The magnetization curve of the spin-½ Heisenberg chain of corner-sharing pentagons

Each cell n ∈ ℤ has spins aₙ, bₙ, cₙ and dₙ of length ½ (ħ = 1), and

H = H₀ − h Sᶻ_total, with H₀ = Σₙ [aₙ·bₙ + bₙ·dₙ + dₙ·aₙ₊₁ − aₙ·cₙ − cₙ·aₙ₊₁].

Bound M, the ground state's Sᶻ per cell, for h ≥ 0.

Bounds on energies, M and h are rounded outwards (lower ones down, upper ones up). Widths come from the printed bounds.

Let e(h) be the ground-state energy per cell. At h = 1.4, the translates of

K = 0.25 a₁·b₁ + 0.75 a₂·b₂ + b₁·d₁ + d₁·a₂ − a₁·c₁ − c₁·a₂ + 0.25 aᶻ₁ − 1.65 aᶻ₂ − bᶻ₁ − 0.4 bᶻ₂ − 1.4 cᶻ₁ − 1.4 dᶻ₁

add up to H. The lowest sectors of K begin at −2.678 for total Sᶻ = 0 (20 states), −2.821 for 1 (15), −2.813 for 2 (6) and −2.55 for 3 (1). So e(1.4) ≥ −2.821.

Below, L ≤ e comes in the same way from clusters of up to ten spins, with the best added operator that cancels between translates. These are separate certificates, which are not printed, and L(1.4) = −2.7844 improves on the bound from K. A matrix-product state with ⟨H₀⟩ ≤ ε and magnetization m (both rounded safely) gives e ≤ U = ε − hm, rounded up. Reversing all spins shows that M ≥ 0 for h > 0. A ground state at h is a trial state at h′, so (h′ − h)M ≤ U(h) − L(h′), and the best h′ on each side gives the last column. A cluster certificate proves M = 2 for h > 1.781.

h | ε | m | U | L | proved M
0 | −1.5183 | 0.5146 | −1.5183 | −1.54 | within ±0.70
0.2 | −1.5049 | 0.6654 | −1.6379 | −1.658 | 0.48 to 0.82
0.4 | −1.4482 | 0.8468 | −1.7869 | −1.8 | 0.64 to 0.99
0.6 | −1.3825 | 1 | −1.9825 | −1.9846 | 0.912 to 1.003
0.8 | −1.3825 | 1 | −2.1825 | −2.1846 | 0.989 to 1.004
1 | −1.3825 | 1 | −2.3825 | −2.3844 | 0.994 to 1.005
1.2 | −1.3825 | 1 | −2.5825 | −2.5842 | 0.996 to 1.010
1.4 | −1.3825 | 1 | −2.7825 | −2.7844 | 0.99 to 1.27
1.6 | −0.7972 | 1.3927 | −3.0255 | −3.0354 | 1.20 to 1.63
1.8 | 0.25 | 2 | −3.35 | −3.35 | 2

The trial energy −1.3825 − h exceeds L(0.6) by at most 0.0021 and L(1.4) by at most 0.0019, so 1 − 0.0021/(h − 0.6) ≤ M ≤ 1 + 0.0019/(1.4 − h) in between. For 0.8 ≤ h ≤ 1.2, this keeps M within 0.989 to 1.010, where 1 is 1/2 of saturation. The trial state at h = 0.6 has, averaged over n, ⟨aᶻₙ⟩ = 0.431, ⟨bᶻₙ⟩ = 0.036, ⟨cᶻₙ⟩ = 0.497, ⟨dᶻₙ⟩ = 0.036, ⟨aₙ·bₙ⟩ = −0.136, ⟨bₙ·dₙ⟩ = −0.669, ⟨dₙ·aₙ₊₁⟩ = −0.136, ⟨aₙ·cₙ⟩ = 0.221 and ⟨cₙ·aₙ₊₁⟩ = 0.221.

At h = 1, the rows 0.6 and 1.4 give (−1.9846 + 2.3825)/0.4 ≤ M ≤ (−2.3825 + 2.7844)/0.4. That interval depends on the cluster (a run of sites in the order a₁, b₁, c₁, d₁, a₂, …) as follows. The row a₁…b₂ beats the −2.821 of K on the same cluster, because K has only simple weights and no other added operator.

best of up to three clusters of each length, by the sum of both L | L(0.6) | L(1.4) | M(1) | width, as a part of saturation | time
a₁…a₂ | −2.032 | −2.891 | 0.87 to 1.28 | 21% | 0.08 s
a₁…b₂ | −2.013 | −2.814 | 0.92 to 1.08 | 8.0% | 0.2 s
a₁…c₂ | −2.007 | −2.814 | 0.93 to 1.08 | 7.5% | 0.3 s
a₁…d₂ | −1.996 | −2.793 | 0.966 to 1.027 | 3.1% | 0.6 s
b₁…b₃ | −1.98641 | −2.7865 | 0.990 to 1.010 | 1.0% | 2 s
first table (up to 10 spins) | −1.9846 | −2.7844 | 0.994 to 1.005 | 0.55% | 10 s

The rounded table can't prove an exactly flat plateau, but it limits how wide one can be. A state of magnetization M has ⟨H₀⟩ ≥ L + hM for every row of the first table. To be a ground state it must lie at or below every trial energy, which is possible only between the fields listed here for chosen values of M.

M | ⟨H₀⟩ ≥ | lowest h | highest h
0 | −1.54 | 0 | (−1.5183 + 1.54)/0.5146 ≤ 0.05
1 | −1.3842 | (−1.3842 + 1.4482)/(1 − 0.8468) ≥ 0.41 | (−0.7972 + 1.3842)/(1.3927 − 1) ≤ 1.50